Quantum bond vibrations in a C₁₄H₈⁺ skeleton with two four-membered rings, one five-membered ring and one seven-membered ring

In a Su–Schrieffer–Heeger model without Coulomb terms, 13 π electrons in all, each of spin ½, move on 14 carbon atoms, bonded along 1–2–3–4–5–6–7–8–9–10–11–12–8, 1–14–13–5, 4–7, 6–9. The one-electron matrix h has −t on each of the 17 bonds, and each t is the coordinate of its own untruncated oscillator, with the potential (t − 1)²/κ and the quantum ω. In units of an unstrained bond's hopping, κ = 0.4 and ω = 0.05. Enclose the ground energy E, counted from the free oscillators' zero-point energy.

Bounds are rounded outwards (lower ones down, upper ones up), and both terms of a bond's energy are rounded so as to lower it. The tables' gaps come from the printed numbers.

At t = 1, det(x + h) = x²(x − 2)(x⁵ + 3x⁴ − 2x³ − 8x² + x + 4)(x⁶ − x⁵ − 8x⁴ + 4x³ + 17x² − 4x − 8). The occupied Hückel levels are −2.680, −2.000, −1.566, −1.328, −0.917, −0.829, 0, the last singly, which before rounding give −18.642. A Lewis structure that doubles 1–14, 2–3, 4–7, 5–13, 6–9, 8–12, at t = 1.4, gives E ≤ −6·2.4 = −14.4.

At any geometry the electrons' energy is at least −tr|X| − μ, with X = h − μ, and tr|X| ≤ tr(A + XA⁻¹X)/2 for every matrix A > 0. That is quadratic in the t's, so H lies above a set of softened harmonic oscillators. For μ = 0 and a diagonal A, each atom adds −A/2. A bond gains −ct², with c the mean of 1/A on its two atoms, and its ground energy is −c/(1 − κc) + (ω/2)(√(1 − κc) − 1).
A = 2, as in McClelland's bound, gives E ≥ −14·1 − 17(0.625 + 0.0027) = −24.6709. Better, take A = 1.8 on the eight atoms with two bonds and 2.1 on the six atoms with three bonds:
six bonds of type 2–2: c = 5/9, 1 − κc = 7/9, energy −0.7143 − 0.003
four bonds of type 2–3: c = 65/126, 1 − κc = 50/63, energy −0.65 − 0.0028
seven bonds of type 3–3: c = 10/21, 1 − κc = 17/21, energy −0.5883 − 0.0026
So E ≥ −(8·1.8 + 6·2.1)/2 − 6·0.7173 − 4·0.6528 − 7·0.5909 = −24.5513.

From above, relaxing the bonds to t = 1 + κp, with p the bond order, moves the levels to −3.20, −2.46, −1.92, −1.68, −1.11, −1.10, −0.04, at an elastic cost of 2.171. From the unrounded levels, that determinant gives E ≤ −20.803, and mixing in states with one phonon and one electron–hole pair gives E ≤ −20.831 (40 ms). The tables give upper minus lower bound relative to the upper bound's gain over Hückel, here 2.189. The choice A = |X|, with μ at the Fermi level, makes the inequality exact at one geometry, but here μ lies on the half-filled level, so |X| is singular. The first two rows are worked above, and the last bound is a separate certificate with a full matrix A.
A | E ≥ | gap
a number | −24.6709 | 175%
by number of bonds | −24.5513 | 170%
optimized (50 ms) | −21.048 | 9.9%

The optimized A leaves frequencies of 0.21 to 0.91 times ω. Against the determinant it loses 0.245, 43% of that in the potential's minimum and 57% in zero-point energy, while the phonon admixture gains 0.028. Uncertified:
bonds | relaxed t | mean t in the lower bound
1–2, 1–14, 2–3, 13–14 | 1.25 | 1.25
3–4, 5–13, 8–12, 9–10 | 1.24 | 1.24
4–5 | 1.15 | 1.17
4–7, 5–6 | 1.20 | 1.17
6–7 | 1.08 | 1.13
6–9, 7–8 | 1.26 | 1.23
8–9 | 1.09 | 1.11
10–11, 11–12 | 1.26 | 1.25

one change | range of relaxed t | E ≥, optimized A | E ≤ | gap
ω = 0.03 | as above | −20.991 | −20.821 | 7.8%
ω = 0.3 | as above | −21.576 | −20.927 | 28%
ω = 0.5 | as above | −21.911 | −20.986 | 39%
ω = 1 | as above | −22.647 | −21.100 | 63%
κ = 0.1 | 1.02 to 1.06 | −19.288 | −19.190 | 18%
κ = 0.2 | 1.04 to 1.13 | −19.880 | −19.737 | 13%
κ = 0.3 | 1.06 to 1.19 | −20.465 | −20.283 | 11%
κ = 1.2 | 1.23 to 1.92 | −25.775 | −25.240 | 8.1%
κ = 1.5 | 1.26 to 2.19 | −27.588 | −26.917 | 8.1%